Uncertainty principles compared for a sextic potential on the half-line

(a) A particle on the half-line x > 0, with ψ(0) = 0, has H = −d²/dx² + V with V = x⁶/2 + 9x⁴ − x² (ħ²/2m = 1). E₀ is its lowest energy. Find which inequalities for the kinetic energy T bound E₀, and how well.
(b) As in (a), with V = 2x⁶ + 9x⁴ − x².
(c) As in (a), with V = 9x⁶ + 9x⁴ − x².

Bounds are rounded outwards (lower ones down, upper ones up). Gaps and percentages come from the rounded numbers as printed.

(a) Writing ψ = xf(x) makes f a radial function in 3 dimensions, with ∇²f = f″ + 2f′/x and weight x².

The radial field x^q has divergence (q + 2)x^(q − 1), so Cauchy–Schwarz gives 4T⟨x^(2q)⟩ ≥ (q + 2)²⟨x^(q − 1)⟩². The power means ⟨x^k⟩^(1/k) grow with k.

Hardy, q = −1. T ≥ (1/4)⟨1/x²⟩, so H ≥ U = x⁶/2 + 9x⁴ − x² + 1/(4x²), and
  x²(U − 21/16) = x⁸/2 + 9x⁶ − x⁴ − 21x²/16 + 1/4 = (x² − 1/4)²(x⁴/2 + 37x²/4 + 79/32) + (9/8)(x² − 7/24)² ≥ 0
gives E₀ ≥ 21/16 > 1.312.

Coulomb, q = 0. With s = 1/⟨1/x⟩, T ≥ 1/s². But ⟨x²⟩ ≥ s² points the wrong way for −x², so the minimum of s⁶/2 + 9s⁴ − s² + 1/s², about 3.572, is not shown to be a bound.

Heisenberg, q = 1. With s = √⟨x²⟩, T ≥ 9/(4s²), while ⟨x⁶⟩ ≥ s⁶, ⟨x⁴⟩ ≥ s⁴ and ⟨x²⟩ = s². So ⟨H⟩ ≥ F = s⁶/2 + 9s⁴ − s² + 9/(4s²), and
  s²(F − 25/4) = s⁸/2 + 9s⁶ − s⁴ − 25s²/4 + 9/4 = (s² − 1/2)²(s⁴/2 + 19s²/2 + 63/8) + (1/2)(s² − 3/4)² ≥ 0
gives E₀ ≥ 25/4 = 6.25.

Upper bound. The mean energy of any trial state is at least E₀. The state f = e^(−ax²/2) has ⟨xⁿ⁺²⟩/⟨xⁿ⟩ = (n + 3)/(2a), and kinetic energy 3a/2. So ⟨H⟩ = 3a/2 + 105/(16a³) + 135/(4a²) − 3/(2a), which has a minimum near a = 3.56, and a = 7/2 gives E₀ ≤ 21/4 + 15/98 + 135/49 − 3/7 = 1515/196 < 7.730.

A more flexible state does better. Take f = (1 + 7x²/4)φ with φ = e^(−21x²/8), so that f′/φ = −147x³/16 − 7x/4. Averaging over the normalized φ², ⟨xⁿ⁺²⟩/⟨xⁿ⟩ = 2(n + 3)/21, so ⟨x²⟩ = 2/7, ⟨x⁴⟩ = 20/147, ⟨x⁶⟩ = 40/441, ⟨x⁸⟩ = 80/1029 and ⟨x¹⁰⟩ = 1760/21609. Then
  norm = ⟨49x⁴/16 + 7x²/2 + 1⟩ = 5/12 + 1 + 1 = 29/12
  kinetic = ⟨21609x⁶/256 + 1029x⁴/32 + 49x²/16⟩ = 245/32 + 35/8 + 7/8 = 413/32
  potential = ⟨49x¹⁰/32 + 469x⁸/16 + 463x⁶/16 + 11x⁴/2 − x²⟩ = 55/441 + 335/147 + 2315/882 + 110/147 − 2/7 = 4843/882
and E₀ ≤ (413/32 + 4843/882)/(29/12) < 7.613.

So 6.250 ≤ E₀ ≤ 7.613, a gap of 18% of the zero-point energy (7.63). Numerically (uncertified) E₀ ≈ 7.5996. On the same scale the lower bounds 1.312 and 6.250 miss it by 82% and 18%, and the upper bounds 7.730 and 7.613 by 1.7% and 0.18%.

(b) Hardy, q = −1. T ≥ (1/4)⟨1/x²⟩, so H ≥ U = 2x⁶ + 9x⁴ − x² + 1/(4x²), and
  x²(U − 4/3) = 2x⁸ + 9x⁶ − x⁴ − 4x²/3 + 1/4 = (x² − 1/4)²(2x⁴ + 10x² + 23/6) + (1/24)(x² − 1/2)² ≥ 0
gives E₀ ≥ 4/3 > 1.33.

Coulomb, q = 0. With s = 1/⟨1/x⟩, T ≥ 1/s². But ⟨x²⟩ ≥ s² points the wrong way for −x², so the minimum of 2s⁶ + 9s⁴ − s² + 1/s², about 3.661, is not shown to be a bound.

Heisenberg, q = 1. With s = √⟨x²⟩, T ≥ 9/(4s²), while ⟨x⁶⟩ ≥ s⁶, ⟨x⁴⟩ ≥ s⁴ and ⟨x²⟩ = s². So ⟨H⟩ ≥ F = 2s⁶ + 9s⁴ − s² + 9/(4s²), and
  s²(F − 259/40) = 2s⁸ + 9s⁶ − s⁴ − 259s²/40 + 9/4 = (s² − 1/2)²(2s⁴ + 11s² + 639/80) + (121/80)(s² − 9/22)² ≥ 0
gives E₀ ≥ 259/40 > 6.47.

Upper bound. The state f = e^(−ax²/2) has ⟨xⁿ⁺²⟩/⟨xⁿ⟩ = (n + 3)/(2a), and kinetic energy 3a/2. So ⟨H⟩ = 3a/2 + 105/(4a³) + 135/(4a²) − 3/(2a), which has a minimum near a = 3.80, and a = 4 gives E₀ ≤ 6 + 105/256 + 135/64 − 3/8 = 2085/256 < 8.15.

A more flexible state does better. Take f = (1 + 2x²)φ with φ = e^(−11x²/4), so that f′/φ = −11x³ − 3x/2. Averaging over the normalized φ², ⟨xⁿ⁺²⟩/⟨xⁿ⟩ = (n + 3)/11, so ⟨x²⟩ = 3/11, ⟨x⁴⟩ = 15/121, ⟨x⁶⟩ = 105/1331, ⟨x⁸⟩ = 945/14641 and ⟨x¹⁰⟩ = 945/14641. Then
  norm = ⟨4x⁴ + 4x² + 1⟩ = 60/121 + 12/11 + 1 = 313/121
  kinetic = ⟨121x⁶ + 33x⁴ + 9x²/4⟩ = 105/11 + 45/11 + 27/44 = 57/4
  potential = ⟨8x¹⁰ + 44x⁸ + 34x⁶ + 5x⁴ − x²⟩ = 7560/14641 + 3780/1331 + 3570/1331 + 75/121 − 3/11 = 93492/14641
and E₀ ≤ (57/4 + 93492/14641)/(313/121) < 7.98.

So 6.47 ≤ E₀ ≤ 7.98, a gap of 19% of the zero-point energy (7.98). Numerically (uncertified) E₀ ≈ 7.956. On the same scale the lower bounds 1.33 and 6.47 miss it by 83% and 19%, and the upper bounds 8.15 and 7.98 by 2.4% and 0.30%.

(c) Hardy, q = −1. T ≥ (1/4)⟨1/x²⟩, so H ≥ U = 9x⁶ + 9x⁴ − x² + 1/(4x²), and
  x²(U − 11/8) = 9x⁸ + 9x⁶ − x⁴ − 11x²/8 + 1/4 = (x² − 1/4)²(9x⁴ + 27x²/2 + 271/80) + (9/5)(x² − 7/48)² ≥ 0
gives E₀ ≥ 11/8 = 1.375.

Coulomb, q = 0. With s = 1/⟨1/x⟩, T ≥ 1/s². But ⟨x²⟩ ≥ s² points the wrong way for −x², so the minimum of 9s⁶ + 9s⁴ − s² + 1/s², about 3.994, is not shown to be a bound.

Heisenberg, q = 1. With s = √⟨x²⟩, T ≥ 9/(4s²), while ⟨x⁶⟩ ≥ s⁶, ⟨x⁴⟩ ≥ s⁴ and ⟨x²⟩ = s². So ⟨H⟩ ≥ F = 9s⁶ + 9s⁴ − s² + 9/(4s²), and
  s²(F − 43/6) = 9s⁸ + 9s⁶ − s⁴ − 43s²/6 + 9/4 = 9(s⁴ + s²/2 − 5/12)² + (17/4)(s² − 41/102)² + 1/1224 ≥ 0
gives E₀ ≥ 43/6 > 7.166.

Upper bound. The state f = e^(−ax²/2) has ⟨xⁿ⁺²⟩/⟨xⁿ⟩ = (n + 3)/(2a), and kinetic energy 3a/2. So ⟨H⟩ = 3a/2 + 945/(8a³) + 135/(4a²) − 3/(2a), which has a minimum near a = 4.53, and a = 5 gives E₀ ≤ 15/2 + 189/200 + 27/20 − 3/10 = 1899/200 = 9.495.

A more flexible state does better. Take f = (1 + 5x²/2)φ with φ = e^(−27x²/8), so that f′/φ = −135x³/8 − 7x/4. Averaging over the normalized φ², ⟨xⁿ⁺²⟩/⟨xⁿ⟩ = 2(n + 3)/27, so ⟨x²⟩ = 2/9, ⟨x⁴⟩ = 20/243, ⟨x⁶⟩ = 280/6561, ⟨x⁸⟩ = 560/19683 and ⟨x¹⁰⟩ = 12320/531441. Then
  norm = ⟨25x⁴/4 + 5x² + 1⟩ = 125/243 + 10/9 + 1 = 638/243
  kinetic = ⟨18225x⁶/64 + 945x⁴/16 + 49x²/16⟩ = 875/72 + 175/36 + 49/72 = 637/36
  potential = ⟨225x¹⁰/4 + 405x⁸/4 + 191x⁶/4 + 4x⁴ − x²⟩ = 77000/59049 + 700/243 + 13370/6561 + 80/243 − 2/9 = 373748/59049
and E₀ ≤ (637/36 + 373748/59049)/(638/243) < 9.151.

So 7.166 ≤ E₀ ≤ 9.151, a gap of 22% of the zero-point energy (9.14). Numerically (uncertified) E₀ ≈ 9.1112. On the same scale the lower bounds 1.375 and 7.166 miss it by 85% and 21%, and the upper bounds 9.495 and 9.151 by 4.2% and 0.44%.